Weighted clusters for the spin-1/2 Heisenberg model in a field on the J₁–J₂ square lattice, J = (1, 0.3), h = 2.5

Spins 1/2 sit on the infinite J₁–J₂ square lattice. Its 2D cell has one site (A), and A(1,0) is A shifted by (1,0) cells. Each cell's four bonds form two symmetry classes:
class 1, J₁ = 1: A–A(1,0), A–A(0,1) (first neighbours, making a connected net)
class 2, J₂ = 0.3: A–A(1,1), A–A(1,−1) (second neighbours, making separate nets)
H = Σ J Sᵢ·Sⱼ − h Σ Sᶻᵢ counts each bond once, with h = 2.5 and ħ = 1. Bound the ground-state energy per site, e.

Bounds are rounded outwards (lower ones down, upper ones up), and a tiny safety margin can shift even round values. Unless stated otherwise, gaps and percentages come from the printed numbers.

Let c₁, c₂ be the means of ⟨S·S⟩ over each class and m that of ⟨Sᶻ⟩ over the sites. Then e = 2c₁ + 0.6 c₂ − 2.5 m. Let each bond take the field (25/52)|J| from each end. One bond splits by its total Sᶻ, with levels −0.75, 0.25, −3/13, 19/26 in class 1; −0.225, 0.075, −9/130, 57/260 in class 2. Term by term, e ≥ −2 × 0.75 − 2 × 0.225 = −1.9500.

Any state bounds e from above. These repeat a unit along the given cell vectors, perhaps with commuting or disjoint gates on top, so that interval arithmetic can evaluate them on the infinite lattice.
optimized unit | repeated by | e ≤
two unentangled spins | (1,1) (1,−1) | −0.7406
two spins with 8 commuting gates exp(−iθSᶻSᶻ), one a bond, in local axes | (1,1) (1,−1) | −0.8034
one 16-site cluster | (4,0) (0,4) | −0.8072
one 16-site cluster joined by three 4-site gates | (4,0) (0,4) | −0.8256

For Anderson's cluster bound, spread one cell's total couplings, 2 for c₁, 0.6 for c₂ and −2.5 for m, over the matching terms in a cluster, to make an operator W. Averaged over its symmetry copies, ⟨W⟩ = e in the ground state, so e ≥ λ for its lowest eigenvalue λ. The weights can be tuned, and other terms added with weights that cancel over equivalent places, since neither changes that average. These are six of 50 clusters tried with tuned weights, each the best trade-off of bound and simplicity in its size range, except V, picked as a weaker contrast:
I, A with four of its eight neighbours: A, A(1,0), A(−1,0), A(0,1), A(0,−1)
II, A with six of its eight neighbours: A, A(−1,0), A(1,0), A(0,1), A(0,−1), A(−1,1), A(−1,−1)
III, A with its eight neighbours: A, A(1,0), A(−1,0), A(0,1), A(0,−1), A(1,1), A(1,−1), A(−1,1), A(−1,−1)
IV, a tetrahedron with eight of its twelve neighbours: A, A(1,0), A(0,−1), A(1,−1), A(−1,0), A(0,1), A(2,0), A(1,1), A(−1,−1), A(0,−2), A(2,−1), A(1,−2)
V, a class-2 square with eight of its 17 neighbours: A, A(1,1), A(2,0), A(1,−1), A(0,1), A(0,−1), A(2,1), A(2,−1), A(−1,0), A(3,0), A(1,2), A(1,−2)
VI, a class-2 bond with its twelve neighbours: A, A(1,1), A(1,0), A(0,1), A(−1,−1), A(2,2), A(−1,0), A(0,−1), A(2,1), A(1,2), A(2,0), A(1,−1), A(−1,1), A(0,2)

The table has certified lower bounds on e, with the number of free weights in brackets. The gap is from a row's best bound to the best trial state's energy, relative to that energy's magnitude, 0.8256.
cluster | sites | bonds by class | equal weights | tuned weights | added pair terms | added three-site terms | gap | seconds
I | 5 | 4+4 | −1.3501 | −0.9434 (1) | none free | none free | 14% | 0.2
II | 7 | 8+6 | −1.0259 | −0.8897 (10) | −0.8769 (28) | −0.8661 (83) | 4.9% | 0.8
III | 9 | 12+8 | −0.9253 | −0.8739 (4) | −0.8678 (10) | −0.8625 (31) | 4.5% | 2
IV | 12 | 16+14 | −0.9491 | −0.8580 (5) | −0.8517 (15) | −0.8494 (65) | 2.9% | 13
V | 12 | 12+12 | −1.1049 | −0.9496 (4) | −0.9193 (14) | −0.8938 (56) | 8.3% | 11
VI | 14 | 20+16 | −0.9224 | −0.8548 (14) | −0.8488 (54) | not run | 2.8% | 32
On VI, tuned weights close 70% of the gap from −0.9224 and added pair terms 6.2%. The 9 sites of III beat the 12 of V by 0.0313.

Number the sites of IV from 1 to 12. Each row's terms share its weight evenly.
for | terms | equal weight | mean in a ground state of that W | tuned weight
c₁ | 1–2, 1–3, 2–4, 3–4 | 0.5 | −0.410 | 0.99
c₁ | 1–5, 1–6, 2–7, 2–8, 3–9, 3–10, 4–11, 4–12 | 1 | −0.104 | 0.92
c₁ | 5–9, 6–8, 7–11, 10–12 | 0.5 | 0.190 | 0.09
c₂ | 1–4, 2–3 | 3/35 | 0.216 | 0.1
c₂ | 1–8, 1–9, 2–6, 2–11, 3–5, 3–12, 4–7, 4–10 | 12/35 | 0.107 | 0.38
c₂ | 5–6, 7–8, 9–10, 11–12 | 6/35 | 0.250 | 0.12
m | 1, 2, 3, 4 | −5/6 | 0.069 | −1.88
m | 5, 6, 7, 8, 9, 10, 11, 12 | −5/3 | 0.465 | −0.62
Equal weights let c₁ be −0.410 on 1–2 but 0.190 on the equivalent 5–9. Tuning gives these two terms the weights 0.25 and 0.023, and both means become −0.185 in a mixture of the tuned W's lowest states. For total Sᶻ = 1, 2, 3, 4, 5, W's lowest levels are −0.8413, −0.8568, −0.8580, −0.8470, −0.8006, and no other sector goes below the least of them. With these rounded weights, interval Cholesky factorization proves W ≥ −0.8581, so e ≥ −0.8581. The table's −0.8580 comes from a separate certificate, with the weights tuned to seven decimals.

That optimum still tells apart operators that the lattice makes equivalent. Added terms equalize the sets (a), (b) and (c) in turn, each the best of up to four tried, using five of the ten further free weights.
set | added terms | mean just before its turn | weight
(a) | SˣSˣ + SʸSʸ on 1–4, 2–3 | 0.150 | −0.317
(a) | SˣSˣ + SʸSʸ on 1–8, 1–9, 2–6, 2–11, 3–5, 3–12, 4–7, 4–10 | 0.148 | 0.005
(a) | SˣSˣ + SʸSʸ on 5–6, 7–8, 9–10, 11–12 | 0.184 | 0.312
(b) | Sᶻ₁Sᶻ₂, Sᶻ₁Sᶻ₃, Sᶻ₃Sᶻ₄, Sᶻ₂Sᶻ₄ | 0.011 | 0.842
(b) | Sᶻ₁Sᶻ₆, Sᶻ₂Sᶻ₇, Sᶻ₂Sᶻ₈, Sᶻ₄Sᶻ₁₁, Sᶻ₁Sᶻ₅, Sᶻ₃Sᶻ₉, Sᶻ₃Sᶻ₁₀, Sᶻ₄Sᶻ₁₂ | 0.008 | −0.959
(b) | Sᶻ₆Sᶻ₈, Sᶻ₅Sᶻ₉, Sᶻ₁₀Sᶻ₁₂, Sᶻ₇Sᶻ₁₁ | 0.018 | 0.117
(c) | Sᶻ₁Sᶻ₁₁, Sᶻ₁Sᶻ₁₂, Sᶻ₃Sᶻ₇, Sᶻ₃Sᶻ₈, Sᶻ₄Sᶻ₅, Sᶻ₄Sᶻ₆, Sᶻ₂Sᶻ₉, Sᶻ₂Sᶻ₁₀ | 0.076 | 0.07
(c) | Sᶻ₅Sᶻ₈, Sᶻ₅Sᶻ₁₀, Sᶻ₆Sᶻ₇, Sᶻ₈Sᶻ₁₁, Sᶻ₆Sᶻ₉, Sᶻ₉Sᶻ₁₂, Sᶻ₁₀Sᶻ₁₁, Sᶻ₇Sᶻ₁₂ | 0.064 | −0.07
The eight earlier weights are now 0.607, 1.349, 0.044, 0.295, 0.412, −0.107, −2.06, −0.44. With this rounding, W ≥ −0.8520, so e ≥ −0.8520, a gain of 0.0061. With unrounded weights, the three steps bring 63%, 27% and 10% of the gain. The table's −0.8517 comes from a separate certificate, with all 15 free weights tuned to seven decimals.

The best lower bound is the table's entry for VI with added pair terms, whose certificate isn't printed. So −0.8488 ≤ e ≤ −0.8256, which is 0.0850 to 0.1082 below the unentangled state's −0.7406. Diagonalizing 16 sites with periods (4,0) (0,4) gives an uncertified −0.8456.
uncertified mean | optimum of cluster VI | best trial state | difference × coefficient in e
c₁ | −0.1833 | −0.1710 | 0.0246
c₂ | 0.1963 | 0.2074 | 0.0067
m | 0.2400 | 0.2433 | −0.0083
The last column adds up to 0.0230, which differs from cluster VI's gap of 0.0232 owing to rounding.

Retuning cluster IV, without added terms, at other values of h gives these bounds, beside its uncertified means:
h | e ≥ | c₁ | c₂ | m
1 | −0.6253 | −0.33 | 0.19 | 0.08
1.5 | −0.6765 | −0.30 | 0.19 | 0.13
2 | −0.7539 | −0.26 | 0.19 | 0.17
3 | −0.9890 | −0.12 | 0.21 | 0.29
3.5 | −1.1502 | −0.03 | 0.23 | 0.35
4.5 | −1.6001 | 0.25 | 0.25 | 0.50
Used as a trial state at another h, the original ground state has energy e + (−m)(h − 2.5), which can't be below that row's bound. Since e ≤ −0.8256, h = 3.5 gives m ≤ (−1.1502 + 0.8256)/(−1) ≤ 0.325 and h = 1.5 gives m ≥ (−0.6765 + 0.8256)/1 ≥ 0.149.